Moment hierarchy for the transverse-field Ising ferromagnet on the Kekulé honeycomb lattice, J = (−0.6, −1), h = 1.5

Spins 1/2 with Pauli matrices X, Y, Z sit on the infinite Kekulé honeycomb lattice. Its 2D cell has six sites (A1 to A6), and A6(0,−1) is A6 shifted by (0,−1) cells. Each cell's nine bonds form two symmetry classes:
class 1, J₁ = −0.6: A1–A2, A1–A4, A2–A3, A3–A6, A4–A5, A5–A6 (making hexagons)
class 2, J₂ = −1: A1–A6(0,−1), A2–A5(1,−1), A3–A4(1,0) (making dimers)
H = Σ J ZᵢZⱼ − h Σ Xᵢ counts each bond once, with h = 1.5. Bound the ground-state energy per site, e.

Bounds and proved ranges are rounded outwards (lower ends down, upper ends up), and a tiny safety margin can shift even round values. Gaps and percentages come from the printed numbers.

Let z₁, z₂ be the means of ⟨ZZ⟩ over each class and x that of ⟨X⟩ over the sites. Then e = −0.6 z₁ − 0.5 z₂ − 1.5 x. A site's X term anticommutes with its half of its bonds, of norm 1.1. Their squares add, so e ≥ −√(1.5² + 1.1²) ≥ −1.8602.

Any state bounds e from above. These repeat a unit along the given cell vectors, perhaps with commuting or disjoint gates on top, so that interval arithmetic can evaluate them on the infinite lattice.
optimized unit | repeated by | e ≤
six unentangled spins | (1,0) (0,1) | −1.6113
six spins with 9 commuting gates exp(−iθSᶻSᶻ), one a bond, in local axes | (1,0) (0,1) | −1.6466
one 16-site and one 8-site cluster | (2,−4) (1,0) | −1.6419
one 12-site cluster joined by three 4-site gates | (1,0) (1,−2) | −1.6522

The matrix ⟨P†Q⟩ over any list of operators is positive semidefinite in every state. A ground state averaged over symmetries keeps its energy, so entries can be equated under translations and 12 point operations, and many vanish or coincide by spin symmetries and time reversal. Optimizing over the remaining entries, or moments, is a semidefinite program, whose dual certificate is verified in interval arithmetic. The list is centred on A1, with 1 included, and reach is the sum of an operator's sites' distances from the centre, in bonds. For example, with A1, A2, A6(0,−1), A4 as sites 0 to 3, the matrix's real part includes
P \ Q | Z₀ | Z₁ | Z₂ | Z₃ | iY₀
Z₀ | 1 | z₁ | z₂ | z₁ | x
Z₁ | z₁ | 1 | ⟨Z₁Z₂⟩ | ⟨Z₁Z₃⟩ | 0
Z₂ | z₂ | ⟨Z₁Z₂⟩ | 1 | ⟨Z₁Z₂⟩ | 0
Z₃ | z₁ | ⟨Z₁Z₃⟩ | ⟨Z₁Z₂⟩ | 1 | 0
iY₀ | x | 0 | 0 | 0 | 1

rung | operators added (how many) | moments | e ≥ | relative gap to −1.6522 | uncertified z₁, z₂, x | seconds
1 | X, Y, Z to reach 1 (12); H's own bond strings to reach 1 (3) | 16 | −1.7384 | 5.2% | 0.50, 0.54, 0.78 | <0.1
2 | X, Y, Z to reach 3 (57); H's own bond strings to reach 3 (9) | 110 | −1.6846 | 2.0% | 0.45, 0.51, 0.77 | <0.1
3 | other Pauli strings on bonds to reach 3 (72) | 464 | −1.6678 | 0.94% | 0.39, 0.46, 0.80 | 0.2
4 | products of spins two steps apart to reach 2 (81) | 1012 | −1.6661 | 0.84% | 0.38, 0.45, 0.81 | 0.6
5 | three-spin products to reach 2 (81) | 1258 | −1.6655 | 0.80% | 0.37, 0.45, 0.81 | 1
6 | X, Y, Z to reach 6 (192); H's own bond strings to reach 5 (21); other Pauli strings on bonds to reach 5 (168); three-spin products to reach 3 (243) | 6992 | −1.6593 | 0.43% | 0.36, 0.44, 0.82 | 87
Three-spin products live on connected triples.

Starting from rung 5's −1.6655, each group of operators is either dropped or extended by one shell, and the extensions' gains were used to choose rung 6:
operators | e ≥ if dropped | next reach (how many) | moments | e ≥ if extended
X, Y, Z | −1.6738 | 4 (93) | 1933 | −1.6624
H's own bond strings | −1.6655 | 5 (21) | 1507 | −1.6655
other Pauli strings on bonds | −1.6670 | 5 (168) | 2729 | −1.6644
products of spins two steps apart | −1.6661 | not run | – | –
three-spin products | −1.6661 | 3 (243) | 1921 | −1.6648
Dropping X, Y, Z costs most, 0.0083 or 62% of that rung's gap. Of the extensions that were run, that of X, Y, Z gains most, 0.0031 or 23% of that rung's gap. Adding other Pauli strings on bonds gained 0.0168 at first, but only 0.0015 of that is lost by dropping them now.

Rung 6 raises the −1.8602 found by hand to −1.6593, with a separate certificate that isn't printed. So −1.6593 ≤ e ≤ −1.6522, which is 0.0409 to 0.0480 below the unentangled state's −1.6113. Quantum Monte Carlo on 864 sites at temperature 1/10 gives an uncertified −1.6555 ± 0.0005. Minimizing and maximizing a mean under rung 5 and e ≤ −1.6522 bounds it too.
symmetry-averaged mean | rung 6, uncertified | best trial state | proved range
z₁ | 0.359 | 0.374 | 0.197 to 0.552
z₂ | 0.440 | 0.451 | 0.283 to 0.604
x | 0.816 | 0.802 | 0.684 to 0.915
ZZ on A1–A3 (2 steps) | 0.260 | not run | 0.048 to 0.512
ZZ on A1–A3(−1,0) (2 steps) | 0.286 | not run | 0.101 to 0.516
ZZ on A1–A6 (3 steps) | 0.239 | not run | −0.013 to 0.518
ZZ on A1–A2(−1,0) (3 steps) | 0.263 | not run | not run
ZZ on A1–A1(1,0) (4 steps) | 0.231 | not run | not run

At other values of h, rung 5 and a state with commuting gates, its repeating unit and angles chosen afresh for each row, give these bounds, beside the rung's uncertified means:
h | e ≥ | e ≤ | relative gap | z₁ | z₂ | x | ZZ on A1–A3
0 | −1.1001 | −1.0999 | 0.018% | 1.00 | 1.00 | 0.00 | 1.00
0.5 | −1.1574 | −1.1572 | 0.017% | 0.95 | 0.95 | 0.23 | 0.95
1 | −1.3378 | −1.3340 | 0.28% | 0.76 | 0.77 | 0.50 | 0.74
2 | −2.1117 | −2.1019 | 0.47% | 0.18 | 0.27 | 0.94 | 0.06
2.5 | −2.5877 | −2.5830 | 0.18% | 0.13 | 0.20 | 0.96 | 0.03
3.5 | −3.5620 | −3.5603 | 0.048% | 0.09 | 0.14 | 0.98 | 0.01